Ground-state bootstrap of a loop of three Josephson junctions

Superconducting islands 1 and 2 and the ground, 0, are joined by the junctions 1–0 (area 0.5), 1–2 and 2–0. A junction of the default area, 1, has capacitance C and Josephson energy 1, in units of e²/2C. A further capacitance C joins each of 1–0 and 2–0. H = 4nᵀc⁻¹n + V, where c is the capacitance matrix in units of C, nⱼ = −i ∂/∂φⱼ counts Cooper pairs, with no cut-off, and
  V = −0.5 cos φ₁ − cos φ₂ − cos(φ₁ − φ₂).
Bound the ground energy E₀ on both sides.

Bounds, including derived ones, are rounded outwards (lower ones down, upper ones up). Gaps and growth factors come from the printed numbers.

Here c = [2.5, −1; −1, 3], so the charging energy is (24n₁² + 16n₁n₂ + 20n₂²)/13. The ground state is invariant under (φ₁, φ₂) → (−φ₁, −φ₂). For an angle θ, write i[H, θ] = 2κm with [θ, m] = i, and V′ = i[m, V]. The stationarity of m sin tθ is the recursion 2κt⟨m cos tθ m⟩ = ⟨V′ sin tθ⟩ − ½κt³⟨cos tθ⟩. For instance, at t = 1:
  θ = φ₁: κ = 24/13, m = (3n₁ + n₂)/3, V′ = (3 sin φ₁ + 2 sin φ₂ + 4 sin(φ₁ − φ₂))/6
    ⟨m cos θ m⟩ = (39 − 144⟨cos φ₁⟩ + 52⟨cos φ₂⟩ − 39⟨cos 2φ₁⟩ − 26⟨cos(φ₁ + φ₂)⟩ + 26⟨cos(φ₁ − φ₂)⟩ − 52⟨cos(2φ₁ − φ₂)⟩)/576
  θ = φ₁ − φ₂: κ = 28/13, m = (4n₁ − 3n₂)/7, V′ = (2 sin φ₁ − 3 sin φ₂ + 7 sin(φ₁ − φ₂))/7
    ⟨m cos θ m⟩ = (91 + 39⟨cos φ₁⟩ + 26⟨cos φ₂⟩ − 196⟨cos(φ₁ − φ₂)⟩ − 26⟨cos(2φ₁ − φ₂)⟩ − 39⟨cos(φ₁ − 2φ₂)⟩ − 91⟨cos(2φ₁ − 2φ₂)⟩)/784
  θ = φ₂: κ = 20/13, m = 0.4n₁ + n₂, V′ = 0.2 sin φ₁ + sin φ₂ − 0.6 sin(φ₁ − φ₂)
    ⟨m cos θ m⟩ = (65 + 39⟨cos φ₁⟩ − 100⟨cos φ₂⟩ − 13⟨cos(φ₁ + φ₂)⟩ + 13⟨cos(φ₁ − φ₂)⟩ − 65⟨cos 2φ₂⟩ − 39⟨cos(φ₁ − 2φ₂)⟩)/400

For a real periodic F, H is the local energy ε = (H exp F)/exp F plus a positive form in the operators ∂ⱼ − ∂ⱼF. Take
  F = 0.25 cos φ₁ + 0.43 cos φ₂ + 0.31 cos(φ₁ − φ₂)
  ∂₁F = −0.25 sin φ₁ − 0.31 sin(φ₁ − φ₂)
  ∂₂F = −0.43 sin φ₂ + 0.31 sin(φ₁ − φ₂)
  ε = (−19722 − 10498 cos φ₁ − 28200 cos φ₂ + 3750 cos 2φ₁ + 4300 cos(φ₁ + φ₂) − 25900 cos(φ₁ − φ₂) + 9245 cos 2φ₂ + 6200 cos(2φ₁ − φ₂) + 7998 cos(φ₁ − 2φ₂) + 6727 cos(2φ₁ − 2φ₂))/65000
A sum of squares proves ε ≥ −0.95, so E₀ ≥ −0.95. With more harmonics,
  F = 0.23 cos φ₁ + 0.53 cos φ₂ + 0.38 cos(φ₁ − φ₂) − 0.03 cos 2φ₂ − 0.01 cos(φ₁ − 2φ₂) − 0.02 cos(2φ₁ − 2φ₂)
  ε = (−27637 − 17160 cos φ₁ − 15052 cos φ₂ + 3030 cos 2φ₁ + 6244 cos(φ₁ + φ₂) − 13700 cos(φ₁ − φ₂) + 2137 cos 2φ₂ + 8264 cos(2φ₁ − φ₂) − 552 cos(φ₁ + 2φ₂) + 9772 cos(φ₁ − 2φ₂) − 3180 cos 3φ₂ − 1184 cos(2φ₁ − 2φ₂) − 2216 cos(φ₁ − 3φ₂) + 180 cos 4φ₂ − 736 cos(3φ₁ − 2φ₂) − 2032 cos(2φ₁ − 3φ₂) + 96 cos(φ₁ − 4φ₂) − 2128 cos(3φ₁ − 3φ₂) + 162 cos(2φ₁ − 4φ₂) + 80 cos(3φ₁ − 4φ₂) + 112 cos(4φ₁ − 4φ₂))/65000
Now ε ≥ −0.87, so E₀ ≥ −0.87.

At level L, an operator O combines products of up to L of V's exponentials, and of up to L − 1 with one nⱼ. Every state has ⟨O†O⟩ ≥ 0, and the ground state is stationary and has ⟨O†[H, O]⟩ ≥ 0 too. The least and greatest ⟨H⟩ that they allow bound E₀, by exactly checked semidefinite duals. The gap is from the lower bound to the best trial energy, relative to the energy gained from V, −E₀ ≈ 0.697.

L | operators | lower, from ⟨O†O⟩ alone | lower | upper | gap | seconds
1 | 9 | −0.953 | −0.849 | none | 0.22 | 0.07
2 | 33 | −0.723 | −0.6980 | −0.121 | 0.0017 | 0.3
3 | 75 | −0.6988 | −0.69681628 | −0.432 | 8.9×10⁻⁷ | 4

Trial states give E₀ ≤ −0.547 (a product state) and E₀ ≤ −0.69681566 (all |nⱼ| ≤ 15). The bootstrap's upper bound can't pass about −0.597, the ground energy with n shifted by (0.5, 0), whose commutators are the same. With constraints left out at level 2:

restriction | lower | distance from the best trial energy grows by
only multiples of one term's angle | −0.7004 | ×3.0
⟨O†[H, O]⟩ ≥ 0 only at level 1, stationarity kept | −0.721 | ×20
no product of two exponentials | −0.735 | ×32
no new operator uses φ₁ | −0.714 | ×15
no new operator uses φ₂ | −0.733 | ×31

The constraints bound other means too. The last two columns are uncertified.

mean of | certified at level 2, with ⟨H⟩ ≤ the trial energy | an optimum of ⟨O†O⟩ ≥ 0 at level 1 | product state
cos φ₁ | [0.453, 0.484] | 0.54 | 0.47
cos(φ₁ − φ₂) | [0.486, 0.514] | 0.57 | 0.28
cos φ₂ | [0.564, 0.591] | 0.62 | 0.60
n₁² | [0.168, 0.190] | 0.15 | 0.12
n₁n₂ | [−0.109, −0.095] | −0.086 | 0 within 10⁻⁴
n₂² | [0.253, 0.279] | 0.22 | 0.22

O = −0.7 sin φ₁ − sin φ₂ − 0.1 sin(φ₁ − φ₂) has zero mean, ⟨O[H, O]⟩ ≤ 1.681 and ⟨O²⟩ ≥ 0.883, so E₁ − E₀ ≤ 1.904 (diagonalization gives 1.678). With a flux phase of π/2 on junction 1–2 instead, level 2 and a trial state put E₀ in [−0.57598, −0.57536], higher by at least 0.120. With a flux phase of π on junction 1–2 instead, level 2 and a trial state put E₀ in [−0.42739, −0.42711], higher by at least 0.269. Second-order perturbation theory gives −0.6249, which is provably too high. The harmonic approximation min V + ½Σω, with min V ≈ −2.5 and ω ≈ 1.829, 2.426, gives −0.3725, which is provably too high.